Magnetization steps of spins 1/2 on a closed ladder of 8 rungs with crossed diagonals

All 16 sites have spin s = 1/2. H = Σ J Sᵢ·Sⱼ over 40 bonds:
J = 2 on 1–9, 1–10, 1–16, 2–9, 2–10, 2–11, 3–10, 3–11, 3–12, 4–11, 4–12, 4–13, 5–12, 5–13, 5–14, 6–13, 6–14, 6–15, 7–14, 7–15, 7–16, 8–9, 8–15, 8–16
J = 1 on 1–2, 1–8, 2–3, 3–4, 4–5, 5–6, 6–7, 7–8, 9–10, 9–16, 10–11, 11–12, 12–13, 13–14, 14–15, 15–16
Bound the lowest energy E(S) of each total spin. With M the total Sᶻ, which M are provably the ground state's in H − hM?

Bounds on E(S) are rounded outwards (lower ones down, upper ones up). Gaps, steps and percentages come from the printed numbers.

The polarized state has E(8) = 16×0.25 + 24×0.5 = 16. A magnon Σ uᵢS⁻ᵢ lowers this by ε if εuᵢ = Σⱼ J sⱼ(uᵢ − uⱼ). Here Σⱼ J sⱼ is 4 on every site, which leads to ε(ε − 3)²(ε − 4)(ε − 5)²(ε − 6)²(ε² − 6ε + 9/2)²(ε² − 10ε + 49/2)² = 0. The largest ε is 6 (2-fold). Magnons are bosons whose hard cores and SᶻSᶻ repulsion (J > 0) only raise the energy, so E(8 − k) ≥ 16 − 6k, and ε is the saturation field. A mode with this ε has u = 1 on {1,3,5,7} and −1 on {10,12,14,16}, and 0 elsewhere.

For S = 2, split H − 2M into solvable pieces and their symmetry images, whose minima add up to a lower bound. S(A) sums the spins on the sites A, and a ⊗ b → c gives the sizes of two spins and of their sum. M′ is a piece's own M:
  0.5 S₁·S(10,16) is least at 1/2 ⊗ 1 → 1/2: 0.5×(−1) = −0.5 [16 images]
  0.5 S(1,2,9,10)² − M′ is least at spin 0: 0.5×0 − 1×0 = 0 [8 images]
Bonds in several pieces get their full J: 2×1 = 2 on 1–9; 1 + 2×0.5 = 2 on 1–10 (and bonds equivalent by symmetry). The pieces' fields total 2×1 = 2 on every site. Subtract the squares' s(s+1) terms, 12. The sum is −16×0.5 − 12 = −20, so at M = S, E(S) ≥ −20 + 2S.

A moment bound minimizes ⟨H⟩ requiring only ⟨O†O⟩ ≥ 0 for spin polynomials O of a given degree (at degree 3, scalars and vectors on connected sites), and that S² acts as S(S+1) in the moments used. From degree 2 it also uses two facts about a sector's lowest state: ⟨[H, Sᵢ·Sⱼ×Sₖ]⟩ = 0, and ⟨[O, [H, O]]⟩ ≥ 0 for O = Σ c Sᵢ·Sⱼ. At S = 2 the sizes are 9 (<0.1 s), 230 (0.3 s) and 1432 (4 s) moments. Certified bounds on E(S), with the pieces retuned for each S:
S | multiplets | magnons ≥ | pieces ≥ | degree 1 ≥ | degree 2 ≥ | degree 3 ≥ | trial ≤
7 | 15 | 10.000 | 10.000 | −3.001 | 9.733 | 9.999 | 10.000
6 | 104 | 4.000 | 4.000 | −8.251 | 3.723 | 4.149 | 4.194
5 | 440 | −2.000 | −2.000 | −12.751 | −1.720 | −1.265 | −1.138
4 | 1260 | −8.000 | −8.000 | −16.501 | −6.418 | −5.964 | −5.746
3 | 2548 | −14.000 | −12.000 | −19.501 | −10.191 | −9.754 | −9.436
2 | 3640 | −20.000 | −16.000 | −21.751 | −12.972 | −12.657 | −12.388
1 | 3432 | −26.000 | −18.000 | −23.251 | −14.721 | −14.483 | −14.230
0 | 1430 | −32.000 | −20.000 | −24.001 | −15.488 | −15.344 | −15.305

Relative to the spectrum's width, about 16 + 15.305 = 31.305, the worst gaps to the trial energies are 53% for magnons (at S = 0), 15% for pieces (at S = 0), 42% for degree 1 (at S = 7), 2.4% for degree 2 (at S = 3) and 1.0% for degree 3 (at S = 3).

M = S is lowest wherever its trial energy − hS is below the lower bound − hS′ of every other spin S′. That proves these steps below saturation:
  M = 0 between h = 0 and −14.483 + 15.305 = 0.822
  M = 1 between h = −14.23 + 15.344 = 1.114 and −12.657 + 14.23 = 1.573
  M = 2 between h = −12.388 + 14.483 = 2.095 and −9.754 + 12.388 = 2.634
  M = 3 between h = −9.436 + 12.657 = 3.221 and −5.964 + 9.436 = 3.472
  M = 4 between h = −5.746 + 9.754 = 4.008 and −1.265 + 5.746 = 4.481
  M = 5 between h = −1.138 + 5.964 = 4.826 and 4.149 + 1.138 = 5.287
  M = 6 between h = 4.194 + 1.265 = 5.459 and 10 − 4.194 = 5.806
  M = 7 between h = 10 − 4.149 = 5.851 and 16 − 10 = 6
The widest of these, at M = 0, spans 14% of the saturation field.